Spectral gap of a quantum graph with twelve vertices and 18 wires

The wires are AC, AD, BE, BH, BJ, CD, CF, DJ, EK, FI, GH, IJ, IL of length 1; AB, CH, EG, FG, FH of length 3. The Hamiltonian is −d²/dx², with ψ continuous and outgoing slopes that add up to zero at each vertex, so λ₁ = 0. Bound the gap λ₂. Then enclose the next levels.

Bounds are rounded outwards (lower ones down, upper ones up). Percentages and ratios come from the printed bounds.

Cutting EK or IL disconnects the graph, so rearrangement compares it only with an interval of the same length 28 (Nicaise): λ₂ ≥ π²/784 ≥ 0.0125.

From above, take ψ linear on each wire, with A = −6, B = 3, C = −6, D = −6, E = 10, F = −4, G = 6, H = 3, I = −5, J = −3, K = 12, L = −6.

wire | ℓ | ∫ψ′² | ∫ψ | ∫ψ²
AB | 3 | 27 | −9/2 | 27
AC | 1 | 0 | −6 | 36
AD | 1 | 0 | −6 | 36
BE | 1 | 49 | 13/2 | 139/3
BH | 1 | 0 | 3 | 9
BJ | 1 | 36 | 0 | 3
CD | 1 | 0 | −6 | 36
CF | 1 | 4 | −5 | 76/3
CH | 3 | 27 | −9/2 | 27
DJ | 1 | 9 | −9/2 | 21
EG | 3 | 16/3 | 24 | 196
EK | 1 | 4 | 11 | 364/3
FG | 3 | 100/3 | 3 | 28
FH | 3 | 49/3 | −3/2 | 13
FI | 1 | 1 | −9/2 | 61/3
GH | 1 | 9 | 9/2 | 21
IJ | 1 | 4 | −4 | 49/3
IL | 1 | 1 | −11/2 | 91/3
all | 28 | 226 | 0 | 713

Its mean is zero, so λ₂ ≤ 226/713 = 226/713 ≤ 0.3170.

On all such functions, ∫ψ′² − 0.3∫ψ² has the diagonal (1.833, 2.733, 2.733, 2.7, 1.833, 1.867, 0.9667, 1.867, 2.7, 2.7, 0.9, 0.9) and the off-diagonals −1.05 for ℓ = 1 and −0.4833 for ℓ = 3. Of its pivots 1.83, 2.61, 2.10, 0.726, 1.35, 0.310, −0.316, 50.3, 2.43, 1.94, 0.152, 0.182, one is negative, so these functions' gap exceeds 0.3. The rest of a general ψ vanishes at the vertices, adds its energy without a cross term, and costs at least π²/9. By Cauchy–Schwarz, 1/λ₂ ≤ 1/0.3 + 9/π², so λ₂ ≥ 0.2355. Dividing the wires into equal elements, the same two arguments give:

length | nodes | lower | upper | width/upper | time
1 | 22 | 0.2822 | 0.2907 | 2.9% | 8 ms
1/2 | 50 | 0.2834 | 0.2856 | 0.77% | 3 ms
1/4 | 106 | 0.28374 | 0.28426 | 0.18% | 10 ms
1/8 | 218 | 0.28381 | 0.28395 | 0.049% | 50 ms

On a wire of length ℓ, a solution of energy k² is fixed by its end values, which allows an exact count. The number of levels below k² is Σ⌊kℓ/π⌋ plus the number of negative Gaussian pivots of the vertex matrix with diagonal Σ cot kℓ and off-diagonals −1/sin kℓ.

Here every kℓ is below π, so only the pivots count.

k | pivots, A to L | count
0.53276 | 3.36, 4.76, 3.84, 1.21, 2.37, −0.122, 15.3, 22.6, 4.49, 3.06, 0.192, 0.00010 | 1
0.53277 | 3.36, 4.76, 3.84, 1.21, 2.37, −0.122, 15.2, 22.5, 4.49, 3.06, 0.192, −0.00041 | 2

The count alone gives 0.283833 ≤ λ₂ ≤ 0.283844, and its lower bound is 23 times the first one.

The same count encloses the next levels, here beside Friedlander's lower bound (nπ/56)² and the levels ((n − 1)π/28)² of an interval, which are no bound in general.

n | Friedlander | interval | lower | upper
3 | 0.0283 | 0.0504 | 0.4050 | 0.4051
4 | 0.0503 | 0.113 | 0.5769 | 0.5770
5 | 0.0786 | 0.201 | 0.7374 | 0.7375
6 | 0.113 | 0.315 | 0.8559 | 0.8560
7 | 0.154 | 0.453 | 0.9990 | 0.9991
8 | 0.201 | 0.617 | 1.203 | 1.204
9 | 0.254 | 0.806 | 1.459 | 1.460
10 | 0.314 | 1.02 | 1.911 | 1.912
11 | 0.380 | 1.26 | 2.632 | 2.633
12 | 0.453 | 1.52 | 2.799 | 2.800